Partition function of an Ising ferromagnet on a small-world ring

Spins σ = ±1 on sites a to i have H = −ΣJσσ′ over 14 bonds.
J = 1: ab, bc, bg, bh, cd, de, ef, fh
J = 2: ae, ai, eg, fg, hi
J = 3: gh
Bound ln Z at kT = 4.

Bounds are rounded outwards (lower ones down, upper ones up), and the gaps between them come from the printed numbers.

As a trial state, keep only the tree ae, bc, bg, cd, eg, fg, gh, hi. Correlations multiply along it, with t₁ = tanh(1/4) = 0.2449, t₂ = tanh(1/2) = 0.4621 and t₃ = tanh(3/4) = 0.6351, so the other bonds' J⟨σσ⟩ are: ab via eg, t₁t₂²; ai via egh, 2t₂³t₃; bh via g, t₁t₃; de via cbg, t₁³t₂; ef via g, t₂²; fh via g, t₂t₃. Gibbs–Bogoliubov adds (t₁t₃ + t₂² + t₂t₃ + t₁t₂² + t₁³t₂ + 2t₂³t₃)/T to 9 ln 2 + 4 ln cosh(1/2) + 3 ln cosh(1/4) + ln cosh(3/4), so ln Z ≥ 7.281. Retuning the tree's correlations gives 7.425, with bg moving most, to 0.53.

If a random tree contains each bond with probability ρ, then H is the mean of tree models with couplings J/ρ, and convexity bounds ln Z from above. With the two trees
ae, bg, cd, de, ef, fh, gh, hi
ab, ai, bc, bh, cd, eg, fg, gh
equally likely, ln Z ≤ 9 ln 2 + (7/2) ln cosh(1/2) + (5/2) ln cosh(1) + ln cosh(1/4) + ln cosh(3/4) ≤ 8.033. Weighting all spanning trees by Π|J| makes ρ = |J| times the effective resistance: it runs from 244/669 on fh to 481/669 on bc. The unrounded values give 7.997.

Any n sites can hold Σρ ≤ n − 1, and within that limit the best ρ evens out |J|/ρ. Taking the densest part each time, and then contracting it, gives the bonds among a, b, e, f, g, h, i, with Σ|J| = 18 for six tree bonds; then bc, cd, de, with Σ|J| = 3 for two tree bonds. So ln Z ≤ 9 ln 2 + 6 ln cosh(3/4) + 2 ln cosh(3/8) ≤ 7.926, whatever the signs.

Splitting Z by the relative signs of some spins merges them into one, which feels the sum of their fields. Each line bounds one branch's ln Z with its own best ρ, after any constant ΣJσσ′/T among the merged spins.
f = g: field b + 3e + 4h; 1/2 + 8 ln 2 + ln cosh(1) + 4 ln cosh(3/4) + 2 ln cosh(3/8) ≤ 7.6495
f = −g: field −b − e − 2h; −1/2 + 8 ln 2 + 5 ln cosh(3/5) + 2 ln cosh(3/8) ≤ 6.0334
f = g = a: field 2b + 5e + 4h + 2i; 1/2 + 7 ln 2 + ln cosh(5/4) + 2 ln cosh(1) + ln cosh(3/4) + 2 ln cosh(3/8) ≤ 7.252
f = g = −a: field e + 4h − 2i; 1/2 + 7 ln 2 + 2 ln cosh(1) + 4 ln cosh(5/16) ≤ 6.412
f = −g = a: field e − 2h + 2i; −1/2 + 7 ln 2 + 2 ln cosh(3/4) + 4 ln cosh(5/16) ≤ 5.061
f = −g = −a: field −2b − 3e − 2h − 2i; −1/2 + 7 ln 2 + 4 ln cosh(3/4) + 2 ln cosh(3/8) ≤ 5.523
f = g = a = h: field 3b + 5e + 4i; 3/2 + 6 ln 2 + ln cosh(5/4) + ln cosh(1) + ln cosh(3/4) + 2 ln cosh(3/8) ≤ 7.1242
f = g = a = −h: field b + 5e; −1/2 + 6 ln 2 + ln cosh(5/4) + 3 ln cosh(1/3) ≤ 4.4583
f = g = −a = h: field b + e; 3/2 + 6 ln 2 + 4 ln cosh(5/16) ≤ 5.8511
f = g = −a = −h: field −b + e − 4i; −1/2 + 6 ln 2 + ln cosh(1) + 4 ln cosh(5/16) ≤ 4.2849
f = −g = a = h: field b + e + 4i; −1 + 6 ln 2 + ln cosh(1) + 4 ln cosh(5/16) ≤ 3.7849
f = −g = a = −h: field −b + e; 6 ln 2 + 4 ln cosh(5/16) ≤ 4.3511
f = −g = −a = h: field −b − 3e; −1 + 6 ln 2 + ln cosh(3/4) + 3 ln cosh(1/3) ≤ 3.5809
f = −g = −a = −h: field −3b − 3e − 4i; 6 ln 2 + ln cosh(1) + 2 ln cosh(3/4) + 2 ln cosh(3/8) ≤ 5.2467
The table sums Z over these branches and those of further splits, giving each its own retuned tree for the lower bound. The spins are picked greedily for the upper bound, in an untimed search. Gaps are relative to ln Z − 9 ln 2, which by enumeration is 1.372.
spins merged | ln Z ≥ | ln Z ≤ | gap | time
fg | 7.460 | 7.831 | 27% | 0.08 s
fga | 7.545 | 7.795 | 18% | 0.1 s
fgah | 7.580 | 7.648 | 5.0% | 0.2 s
fgahi | 7.580 | 7.648 | 5.0% | 0.4 s
fgahie | 7.580 | 7.649 | 5.0% | 0.5 s

Of three rings of 3 bonds, none is frustrated; of four rings of 4 bonds, none is frustrated. Enumeration gives the levels −21 (×2), −17 (×6), −13 (×10), −11 (×4), … and ln Z = 7.610. Bethe's choice ρ = 1 gives 7.345, which the bounds already show to be too low. At other temperatures, without branching, ln Z is bounded as follows.
T | tree ≥ | exact | reweighted ≤
16 | 6.29 | 6.31 | 6.36
8 | 6.48 | 6.55 | 6.69
2 | 11.56 | 11.64 | 11.89
1 | 21.73 | 21.75 | 21.81